Zero-point energy of ¹³⁸Ba²⁸Si from local energies

The ³Σ⁻ state of ¹³⁸Ba²⁸Si, not rotating and with electron spin ignored, is modelled in cm⁻¹ on the whole line by

H = −0.877 d²/dx² + V, V = 12930y² + 800y³ + 300y⁴, y = 1 − e⁻ˣ < 1.

Here x = 1.1(r − 3.062) for a bond length r in Å, and the reduced mass 23.258 u gives the kinetic coefficient K = 0.877. V was fitted to B3LYP/def2-TZVPP energies from 2.77 to 3.50 Å (rms error 0.7 cm⁻¹ about its unrounded minimum) and made to keep a single well outside that range; the rounded numbers define H.

Enclose the lowest eigenvalue E₀, and test the spectroscopic formulas for ¹³⁸Ba²⁸Si against it. All claims are about this model, not about experiment.

Bounds, including any figure marked "at least", are rounded outwards (lower ones down, upper ones up). Slacks and percentages come from the printed numbers.

Expanding, V = 12930(x² − 0.9381x³ + 0.5137x⁴ + …). Perturbation theory then gives levels Y₀₀ + ωₑ(v + ½) − ωₑxₑ(v + ½)², with ωₑ = 2√(0.877·12930) = 212.9752098, ωₑxₑ = 0.7713807 and Dunham's constant Y₀₀ = 0.0001134.

A Morse curve D(y − η)² has levels (2v + 1)√(KD)(1 − η) − K(v + ½)². With D = 12402.3 and η = −0.00031, V minus that curve is about −0.001192 − 7.689y + 527.7y² + 800y³ + 300y⁴, which is at least −0.029 (lowest at y = 0.007). So

E₀ ≥ √(0.877·12402.3)·1.00031 − 0.877/4 − 0.029 ≥ 104.07.

For A = d/dx + W(y), H = K A†A + U with U = V − KW² + K(1 − y)dW/dy, so E₀ ≥ min U. A linear W repeats the Morse comparison. A term wy² in W would cancel the 800y³ at w ≈ 3.76, and keeps U bounded below for |w| < √(300/0.877) = 18.5. Take

W = −0.46907 + 121.417y + 3.754y²,
U ≈ 106.28975 − 0.002504y − 2.307y² + 0.5278y³ + 287.6y⁴.

U has minima 106.28514 at y = −0.064 and 106.28509 at y = 0.063, so E₀ ≥ 106.2850. That removes 99.6% of the Morse bound's slack. It is still 0.0098 under the best upper bound below, 106.2948484. In an uncertified grid solution the discarded K⟨A†A⟩ accounts for under 10⁻⁵ cm⁻¹, and the rest is the mean of U above the bound.

From above, take φ = exp(−120.95x − 121.4e⁻ˣ). Integrating by parts, 242.8⟨yⁿ⁺¹⟩ = (0.9 − n)⟨yⁿ⟩ + n⟨yⁿ⁻¹⟩, so ⟨y⟩ = 0.003707, ⟨y²⟩ = 0.0041170895, ⟨y³⟩ = 1.188×10⁻⁵ and ⟨y⁴⟩ = 5.0767×10⁻⁵. The kinetic energy is 0.877·120.95/2, and

E₀ ≤ ⟨H⟩ ≈ 53.036575 + 53.233967 + 0.009505 + 0.015230, at most 106.29528.

The local energy Hφ/φ ≈ 106.29 − 10.65y + 4.809y² + 800y³ + 300y⁴ has variance σ² = 0.26506. Also V ≥ 12400(y + 0.0008)² − 0.2, which puts E₁ above 310.9. Temple's inequality, E₀ ≥ ⟨H⟩ − σ²/(E₁ − ⟨H⟩), then lowers ⟨H⟩ by 0.26506/(310.9 − 106.29528) ≈ 0.001295, to E₀ ≥ 106.29398.

Now multiply φ by a polynomial F(y). Any positive ψ gives Barta's bound E₀ ≥ min Hψ/ψ, which is the factorization with W = −ψ′/ψ; a linear program chooses F for it. Temple's bound uses the F of lowest energy (Ritz's). Each slack is the distance below 106.2948484, relative to the anharmonic shift |E₀ − ωₑ/2| = 0.193.

degree ≤ | Barta | slack | Temple | slack | Ritz (upper) | time
0 | −1453.28 | 808000% | 106.29398 | 0.45% | 106.29528 | 200 ms
2 | −4.36 | 57300% | 106.29398 | 0.45% | 106.29527 | 400 ms
4 | 106.252 | 22% | 106.2948477 | 0.00036% | 106.2948485 | 500 ms
6 | 106.2934 | 0.75% | 106.2948483 | 5.2×10⁻⁵% | 106.2948484 | 700 ms
8 | 106.294833 | 0.0080% | 106.2948483 | 5.2×10⁻⁵% | 106.2948484 | 1.3 s

Barta's certificate for degree ≤ 6 is F = 1 + 0.01916y − 0.0009y² − 1.2506y³ − 1.309y⁴ − 0.85y⁵ + 2.43y⁶. Its local energy dips to 106.29376 at y = −0.126, 106.29343 at y = −0.009, 106.29343 at y = 0.096 and 1200 at y = 1.000, while φ has an rms width of 0.064 in y. Sturm's theorem shows that neither F nor (H − 106.2934)(Fφ)/φ has a root with y ≤ 1.

Barta's bound passes Temple's for φ alone at degree 8. For ¹³⁸Ba²⁸Si the best enclosure is 106.2948483 ≤ E₀ ≤ 106.2948484 cm⁻¹. Hence ωₑ/2 = 106.488 is too high by at least 0.19, ωₑ/2 − ωₑxₑ/4 = 106.2947597 is too low by at least 8.8×10⁻⁵ and ωₑ/2 − ωₑxₑ/4 + Y₀₀ = 106.2948731 is too high by at least 2.4×10⁻⁵.

Gaps and ratios use the printed bounds unless stated. Intermediate decimals and uncertified values are each rounded from full precision, but the tested formulas use the printed constants. The final lower bound is the table's at degree 6, and the worked certificates are lower rungs.